Sobolev-type inequalities for a linear-plus-cubic potential in two dimensions

(a) A particle in two dimensions has H = −∇² + V with V = r³ + 9r (ħ²/2m = 1). E₀ is its lowest energy with angular momentum ℓ = 3. Bound E₀ from below by integrals over the classically allowed region.
(b) As in (a), with V = 4r³ + 9r.
(c) As in (a), with V = 9r³ + 9r.

Bounds are rounded outwards (lower ones down, upper ones up), and integrals are rounded up. Gaps and percentages come from the rounded numbers as printed.

(a) Writing ψ = r³e^(3iθ)f(r) makes f a radial function in 8 dimensions, with ∇²f = f″ + 7f′/r and weight r⁷.

On the line, a well −v binds with energy at most κ², where κ^(2p − 1) = Cₚ∫vᵖ, C₁ = 1/2, C₂ = 3/16 and C₃ = 5/36 (Keller's sharp form of Sobolev's inequality). In the variable ln r, H ≥ μ says that the well r²(μ − V) binds with κ ≤ 3. V increases, so for μ = V(R) it is enough that Cₚ∫r^(2p − 1)(μ − V)ᵖ dr over (0, R) is at most 3^(2p − 1).

With r = Rs, μ − V = a(1 − s³) + b(1 − s), where a = R³ and b = 9R. Let Iₚ = ∫r^(2p − 1)(μ − V)ᵖ over (0, R).

I₁ = R²(3a/10 + b/6) = 3R⁵/10 + 3R³/2. At R = 1.4, with each term rounded up, that is at most 1.614 + 4.116 = 5.73, within the allowed 6, so E₀ ≥ 1.4³ + 9·1.4 = 1918/125 > 15.34.

I₂ = R⁴(9a²/140 + 9ab/140 + b²/60) = 9R¹⁰/140 + 81R⁸/140 + 27R⁶/20. At R = 1.81, with each term rounded up, that is at most 24.3 + 66.7 + 47.5 = 138.5, within the allowed 144, so E₀ ≥ 1.81³ + 9·1.81 > 22.21.

I₃ = R⁶(a³/60 + 131a²b/5460 + 109ab²/9240 + b³/504) = R¹⁵/60 + 393R¹³/1820 + 2943R¹¹/3080 + 81R⁹/56. At R = 1.82, with each term rounded up, that is at most 133 + 520 + 694 + 317 = 1664, within the allowed 8748/5, so E₀ ≥ 1.82³ + 9·1.82 > 22.40.

Upper bound. The mean energy of any trial state is at least E₀. The state f = e^(−a²r²/2) has ⟨rⁿ⁺²⟩/⟨rⁿ⟩ = (n + 8)/(2a²) and ⟨r⟩ = 35√π/(32a), and kinetic energy 4a². So ⟨H⟩ = 4a² + 315√π/(64a³) + 315√π/(32a), which has a minimum near a = 1.53, and a = 31/20 gives E₀ ≤ 961/100 + 39375√π/29791 + 1575√π/248 < 23.21.

So 22.40 ≤ E₀ ≤ 23.21, a gap of 3.5% of the height above the bottom of the well. Numerically (uncertified) E₀ ≈ 23.201. On the same scale the lower bounds 15.34, 22.21 and 22.40 miss it by 34%, 4.3% and 3.5%, and the upper by 0.039%.

(b) With r = Rs, μ − V = a(1 − s³) + b(1 − s), where a = 4R³ and b = 9R.

I₁ = R²(3a/10 + b/6) = 6R⁵/5 + 3R³/2. At R = 1.2, with each term rounded up, that is at most 2.986 + 2.592 = 5.578, within the allowed 6, so E₀ ≥ 4·1.2³ + 9·1.2 = 2214/125 = 17.712.

I₂ = R⁴(9a²/140 + 9ab/140 + b²/60) = 36R¹⁰/35 + 81R⁸/35 + 27R⁶/20. At R = 1.51, with each term rounded up, that is at most 63.4 + 62.6 + 16.1 = 142.1, within the allowed 144, so E₀ ≥ 4·1.51³ + 9·1.51 > 27.3618.

I₃ = R⁶(a³/60 + 131a²b/5460 + 109ab²/9240 + b³/504) = 16R¹⁵/15 + 1572R¹³/455 + 2943R¹¹/770 + 81R⁹/56. At R = 1.51, with each term rounded up, that is at most 517 + 734 + 356 + 60 = 1667, within the allowed 8748/5, so E₀ ≥ 4·1.51³ + 9·1.51 > 27.3618.

Upper bound. The state f = e^(−a²r²/2) has ⟨rⁿ⁺²⟩/⟨rⁿ⟩ = (n + 8)/(2a²) and ⟨r⟩ = 35√π/(32a), and kinetic energy 4a². So ⟨H⟩ = 4a² + 315√π/(16a³) + 315√π/(32a), which has a minimum near a = 1.83, and a = 11/6 gives E₀ ≤ 121/9 + 8505√π/2662 + 945√π/176 < 28.6243.

So 27.3618 ≤ E₀ ≤ 28.6243, a gap of 4.4% of the height above the bottom of the well. Numerically (uncertified) E₀ ≈ 28.62031. On the same scale the lower bounds 17.7120, 27.3618 and 27.3618 miss it by 38%, 4.4% and 4.4%, and the upper by 0.014%.

(c) With r = Rs, μ − V = a(1 − s³) + b(1 − s), where a = 9R³ and b = 9R.

I₁ = R²(3a/10 + b/6) = 27R⁵/10 + 3R³/2. At R = 1.05, with each term rounded up, that is at most 3.446 + 1.737 = 5.183, within the allowed 6, so E₀ ≥ 9·1.05³ + 9·1.05 = 158949/8000 > 19.868.

I₂ = R⁴(9a²/140 + 9ab/140 + b²/60) = 729R¹⁰/140 + 729R⁸/140 + 27R⁶/20. At R = 1.32, with each term rounded up, that is at most 83.7 + 48 + 7.2 = 138.9, within the allowed 144, so E₀ ≥ 9·1.32³ + 9·1.32 > 32.579.

I₃ = R⁶(a³/60 + 131a²b/5460 + 109ab²/9240 + b³/504) = 243R¹⁵/20 + 31833R¹³/1820 + 26487R¹¹/3080 + 81R⁹/56. At R = 1.325, with each term rounded up, that is at most 828 + 679 + 191 + 19 = 1717, within the allowed 8748/5, so E₀ ≥ 9·1.325³ + 9·1.325 > 32.860.

Upper bound. The state f = e^(−a²r²/2) has ⟨rⁿ⁺²⟩/⟨rⁿ⟩ = (n + 8)/(2a²) and ⟨r⟩ = 35√π/(32a), and kinetic energy 4a². So ⟨H⟩ = 4a² + 2835√π/(64a³) + 315√π/(32a), which has a minimum near a = 2.08, and a = 21/10 gives E₀ ≤ 441/25 + 1875√π/392 + 75√π/16 < 34.427.

So 32.860 ≤ E₀ ≤ 34.427, a gap of 4.6% of the height above the bottom of the well. Numerically (uncertified) E₀ ≈ 34.4055. On the same scale the lower bounds 19.868, 32.579 and 32.860 miss it by 42%, 5.3% and 4.5%, and the upper by 0.062%.